Forces and potentials from energy bounds for ¹Σg⁺, ³Σu⁺ and ¹Σu⁺ in two electrons on charges 1, 1/2 and 1 (line, R = 1.5 bohr)

Two electrons move in the continuum around fixed point charges: X(1), X(2) and X(3) lie on a line in that order, with spacing R, where R = 1.5. In atomic units Ĥ = h₁ + h₂ + 1/r₁₂, with h = −∇²/2 − 1/r_X(1) − (1/2)/r_X(2) − 1/r_X(3). Energies omit the Coulomb energy among the centres, 2·(1/2)/1.5 + 1/3 = 1. The point group is D∞h, of whose rotations about the z axis only multiples of 45° are used to sort the states. In each of the sectors ¹Σg⁺ (totally symmetric), ³Σu⁺ (transforming like z) and ¹Σu⁺, the levels are E₀ ≤ E₁ ≤ …, with each multiplet counted once. What does an enclosure of E₀ prove about the exact state?

Bounds are rounded outwards (lower ones and ρ down, upper ones up), and the factor 2λ + 2c − s is rounded up. Relative widths come from the printed numbers.

Certified lower bounds on the levels of h include −1.3025 (1σg), −0.9769 (1σu), −0.4949 (2σg), −0.3705 (2σu) and −0.2036 (3σu). Their sums bound the levels of Ĥ, as the repulsion is positive. Bazley's projection, 1/r₁₂ ≥ (Q r₁₂ Q)⁻¹ with Q spanned by the pairs of 37 orbitals, restores part of it:

sector | some low configurations without repulsion | Bazley's E₀ ≥ | Bazley's E₁ ≥
¹Σg⁺ | (1σg)² −2.6050, (1σu)² −1.9538, 1σg 2σg −1.7974 | −2.0908 | −1.5262
³Σu⁺ | 1σg 1σu −2.2794, 1σg 2σu −1.6730, 1σg 3σu −1.5061 | −1.9257 | −1.4722
¹Σu⁺ | 1σg 1σu −2.2794, 1σg 2σu −1.6730, 1σg 3σu −1.5061 | −1.7080 | −1.4599

A normalized ψ of K correlated Gaussians has λ = ⟨Ĥ⟩ and r = (Ĥ − λ)ψ. Even with half its kinetic energy, h is certified to stay above −1.81. So with T the electrons' kinetic energy and any s > 0, Ĥ + c ≥ (T + s)/2 for c = 3.62 + s/2. Given ρ ≤ E₁ and μ ≥ ⟨r|(Ĥ + c)⁻¹|r⟩, the weighted Temple inequality bounds λ − E₀ by ε = μ(ρ + c)/(ρ − λ). Where Bazley's bound on E₀ is closer, ε is the distance to that. The part χ of ψ orthogonal to the exact state lies above ρ and has ⟨χ|Ĥ − E₀|χ⟩ ≤ ε, so ‖χ‖² ≤ b = ε/(ρ − λ) and ⟨χ|T|χ⟩ ≤ τ = 2ε + (2λ + 2c − s)b. By hydrogen's inequality ⟨χ|1/r|χ⟩ ≤ ‖χ‖‖∇χ‖, its 1/r₁₂ is at most √(bτ), and its Σ1/r over both electrons twice that. For an operator A ≥ 0, √⟨A⟩ obeys the triangle inequality, so the exact mean lies between the two values (√⟨ψ|A|ψ⟩ ± √⟨χ|A|χ⟩)², once the larger is divided by 1 − b. Each step is rounded outwards, with μ covering the rounding of λ, and each ± has one more unit in its last digit for the rounding of the root before it.

¹Σg⁺ has ρ = −1.527, s = 1 and c = 4.12. Some smaller bases give:

K | λ | μ | ε | b | τ | √(T in ψ) ± √τ | exact T
32 | −2.07830 | 0.000252 | 0.00119 | 0.00216 | 0.00906 | 1.0137 ± 0.0953 | [0.84, 1.24]
64 | −2.078391 | 2.13×10⁻⁵ | 0.000101 | 0.000184 | 0.000771 | 1.0138 ± 0.0279 | [0.97, 1.09]
128 | −2.07839796 | 1.60×10⁻⁶ | 0.00000753 | 1.37×10⁻⁵ | 5.74×10⁻⁵ | 1.01380 ± 0.00759 | [1.012, 1.044]

At K = 256 (30 s), λ = −2.07839841 and μ = 2.48×10⁻⁷. Rounding up, ε = 0.00000117, b = 0.00000117/0.55139841 = 2.13×10⁻⁶, τ = 2·0.00000117 + 3.09·2.13×10⁻⁶ = 8.93×10⁻⁶ and √(bτ) = 4.37×10⁻⁶.

A | mean in ψ | its root ± √(bound in χ) | exact mean | relative width
T | 1.027796 | 1.01380 ± 0.00300 | [1.021, 1.034] | 1.3%
1/r₁₂ | 0.448338 | 0.66958 ± 0.00211 | [0.4455, 0.4512] | 1.3%
Σ1/r_X(1) | 1.394743 | 1.18099 ± 0.00297 | [1.387, 1.402] | 1.1%
Σ1/r_X(2) | 1.530094 | 1.23697 ± 0.00297 | [1.522, 1.538] | 1.0%

³Σu⁺ has ρ = −1.473, s = 1 and c = 4.12. Some smaller bases give:

K | λ | μ | ε | b | τ | √(T in ψ) ± √τ | exact T
32 | −1.922371 | 0.000151 | 0.000890 | 0.00199 | 0.00855 | 1.1440 ± 0.0926 | [1.10, 1.54]
64 | −1.9224281 | 1.06×10⁻⁵ | 0.0000625 | 0.000140 | 0.000601 | 1.1440 ± 0.0247 | [1.25, 1.37]
128 | −1.92243168 | 1.21×10⁻⁶ | 0.00000713 | 1.59×10⁻⁵ | 6.84×10⁻⁵ | 1.14401 ± 0.00829 | [1.289, 1.328]

At K = 256 (29 s), λ = −1.92243202 and μ = 2.25×10⁻⁷. Rounding up, ε = 0.00000133, b = 0.00000133/0.44943202 = 2.96×10⁻⁶, τ = 2·0.00000133 + 3.40·2.96×10⁻⁶ = 1.28×10⁻⁵ and √(bτ) = 6.16×10⁻⁶.

A | mean in ψ | its root ± √(bound in χ) | exact mean | relative width
T | 1.308760 | 1.14401 ± 0.00359 | [1.300, 1.317] | 1.3%
1/r₁₂ | 0.338569 | 0.58187 ± 0.00250 | [0.3356, 0.3415] | 1.7%
Σ1/r_X(1) | 1.450205 | 1.20424 ± 0.00352 | [1.441, 1.459] | 1.2%
Σ1/r_X(2) | 1.338703 | 1.15702 ± 0.00352 | [1.330, 1.347] | 1.3%

¹Σu⁺ has ρ = −1.46, s = 1 and c = 4.12. Some smaller bases give:

K | λ | μ | ε | b | τ | √(T in ψ) ± √τ | exact T
32 | −1.68360 | 0.000532 | 0.00633 | 0.0284 | 0.123 | 1.007 ± 0.352 | [0.4, 2.0]
64 | −1.683808 | 4.60×10⁻⁵ | 0.000547 | 0.00245 | 0.0106 | 1.007 ± 0.104 | [0.81, 1.24]
128 | −1.6838248 | 3.71×10⁻⁶ | 0.0000441 | 0.000198 | 0.000857 | 1.0069 ± 0.0294 | [0.95, 1.08]

At K = 256 (29 s), λ = −1.68382599 and μ = 6.55×10⁻⁷. Rounding up, ε = 0.00000779, b = 0.00000779/0.22382599 = 3.49×10⁻⁵, τ = 2·0.00000779 + 3.88·3.49×10⁻⁵ = 0.000151 and √(bτ) = 7.26×10⁻⁵.

A | mean in ψ | its root ± √(bound in χ) | exact mean | relative width
T | 1.01382 | 1.0069 ± 0.0124 | [0.989, 1.040] | 5.0%
1/r₁₂ | 0.478757 | 0.69192 ± 0.00854 | [0.467, 0.491] | 5.0%
Σ1/r_X(1) | 1.25311 | 1.1194 ± 0.0122 | [1.225, 1.281] | 4.5%
Σ1/r_X(2) | 1.34034 | 1.1577 ± 0.0122 | [1.312, 1.369] | 4.3%

The total energy E is E₀ ∈ [λ − ε, λ] plus the centres' own 1. The virial theorem gives the force on a uniform stretch, −R dE/dR = E + ⟨T⟩:

state | E | E + ⟨T⟩ | dE/dR | the frame tends to
¹Σg⁺ | [−1.0784, −1.0783] | [−0.0574, −0.0443] | [0.0295, 0.0383] | shrink
³Σu⁺ | [−0.9225, −0.9224] | [0.3775, 0.3946] | [−0.264, −0.251] | expand
¹Σu⁺ | [−0.6839, −0.6838] | [0.3051, 0.3562] | [−0.238, −0.203] | expand

The exact means are ordered (with overlapping ones in braces) as follows.
T: {¹Σu⁺, ¹Σg⁺} < ³Σu⁺
1/r₁₂: ³Σu⁺ < ¹Σg⁺ < ¹Σu⁺
Σ1/r_X(1): ¹Σu⁺ < ¹Σg⁺ < ³Σu⁺
Σ1/r_X(2): {¹Σu⁺, ³Σu⁺} < ¹Σg⁺